Temple's bound with a proved gap for a 16-site piece of the square lattice in the Hubbard model

The sites, with one orbital each, lie on a square grid:

 1   2   3
 4   5   6   7   8
 9  10  11  12  13
    14  15  16

The 23 nearest-neighbour bonds are 1–2–3, 4–5–6–7–8, 9–10–11–12–13, 14–15–16, 1–4, 2–5, 3–6, 4–9, 5–10, 6–11, 7–12, 8–13, 10–14, 11–15 and 12–16. The Hamiltonian is H = −Σ tᵢⱼhᵢⱼ + U Σ nᵢ↑nᵢ↓, where hᵢⱼ = Σσ (c†ᵢσ cⱼσ + h.c.) hops along a bond. The hopping tᵢⱼ is 0.5 on the diagonals 1–5, 2–4, 2–6, 3–5, 3–7, 4–10, 5–9, 5–11, 6–10, 6–12, 7–11, 7–13, 8–12, 9–14, 10–15, 11–14, 11–16, 12–15 and 13–16, and 1 on the other bonds, with U = 8.

With four electrons and total spin 0, this finite lattice model has 5,440 multiplets, with energies E₀ ≤ E₁ ≤ …. We bound E₀ from both sides, using only products of the Hamiltonian with vectors.

Bounds are rounded outwards: lower ones (including Temple's ρ) down, and upper ones (the mean energies) up. Differences and percentages come from the printed numbers.

Temple's inequality says that a state with mean energy m and variance σ² gives E₀ ≥ m − σ²/(ρ − m), provided that m < ρ ≤ E₁. It follows from ⟨(H − E₀)(H − ρ)⟩ ≥ 0. A Ritz value for E₁ is an upper bound, so it can't serve as ρ. But the repulsion is positive, so no level Eⱼ falls as U grows, and at U = 0 all are known. The one-electron levels are −4.47755, −3.04411, −2.29780, −1.33295, −0.98321, −0.15809, 0.11930, 0.45625, 0.87385, 1.24277, 1.32523, 1.38990, 1.56966, 1.65595, 1.75517 and 1.90563. Listing their occupations from the lowest up, the free singlets begin:

level | occupations | energy
E₀ | 22 | −15.04332
E₁ | 211 | −14.29701
E₂ | 202 | −13.55070
E₃ | 2101 | −13.33216
E₄ | 21001 | −12.98242
E₅ | 121 | −12.86357

The free E₁ gives ρ = −14.298, but at U = 8 the best trial state has m = −13.793700, which is above it. So start from E₂ ≥ −13.551 and raise U in steps, with the start and the steps planned from the numerical low spectrum up to the final U. Eⱼ ≥ x means that at most j levels lie below x, so finding i of them in a window under x leaves at most j − i below the window, there and at all larger U. Residuals verify each value to 10⁻⁴ (0.04 s in all, without the planning).

U | known | eigenvalues found below that | conclusion
3.7 | E₂ ≥ −13.551 | −13.5556 | E₁ ≥ −13.556

So ρ = −13.556 is valid at U = 8. The trial states are Lanczos vectors grown from the free ground singlet, which has Σ⟨nᵢ↑nᵢ↓⟩ = 0.00789 + 0.01777 + 0.00259 + 0.02693 + 0.05637 + 0.01650 + 0.01845 + 0.00619 + 0.00682 + 0.01935 + 0.03028 + 0.06028 + 0.01239 + 0.00135 + 0.00807 + 0.01067 = 0.30190, and so m ≈ −15.04332 + 8×0.30190. The tridiagonal matrix begins with −12.63, 1.50, 9.65, 0.33, 1.26 on its diagonal and 3.99, 4.61, 10.98, 5.38 beside it. Lehmann's bound is Temple's for the vector of the same Krylov space that makes it highest. Widths are shares of the 1.17 that m gains in all.

Lanczos steps | m ≥ E₀ | σ² | ρ − m | Temple | width | Lehmann | width
0 | −12.628 | 15.9 | −0.928 | no bound | – | no bound | –
1 | −13.676 | 1.38 | 0.120 | −25.2 | 985% | −24.7 | 942%
2 | −13.738 | 0.337 | 0.182 | −15.59 | 158% | −15.23 | 128%
3 | −13.776 | 0.128 | 0.220 | −14.36 | 50% | −14.18 | 35%
4 | −13.787 | 0.0312 | 0.231 | −13.93 | 12% | −13.887 | 8.5%
6 | −13.792 | 0.00756 | 0.236 | −13.825 | 2.8% | −13.810 | 1.5%
8 | −13.7932 | 0.00320 | 0.2372 | −13.807 | 1.2% | −13.7986 | 0.46%
10 | −13.793615 | 0.000472 | 0.237615 | −13.7957 | 0.18% | −13.7947 | 0.093%
12 | −13.79366 | 0.000112 | 0.23766 | −13.79414 | 0.041% | −13.79388 | 0.019%
15 | −13.793690 | 0.000032 | 0.237690 | −13.79383 | 0.012% | −13.793735 | 0.0038%
20 | −13.793700 | 0.0000018 | 0.237700 | −13.793708 | 0.00068% | −13.793704 | 0.00034%

Taking E₀ ≈ −13.793700, after three steps the upper bound is off by 0.018 and Temple's by 0.57. The inequality allows the admixed states to sit at ρ, 0.238 above E₀, while their typical excitation energy σ²/(m − E₀) is 0.128/0.018 ≈ 7.1. The numerical E₁ ≈ −13.132 in place of ρ would narrow Temple's last bracket by a factor of 2.78. Temple's last bound is −13.793708, and Lehmann's best gives −13.793704 ≤ E₀ ≤ −13.793700. This singlet is nondegenerate, with the next at least 0.237700 higher.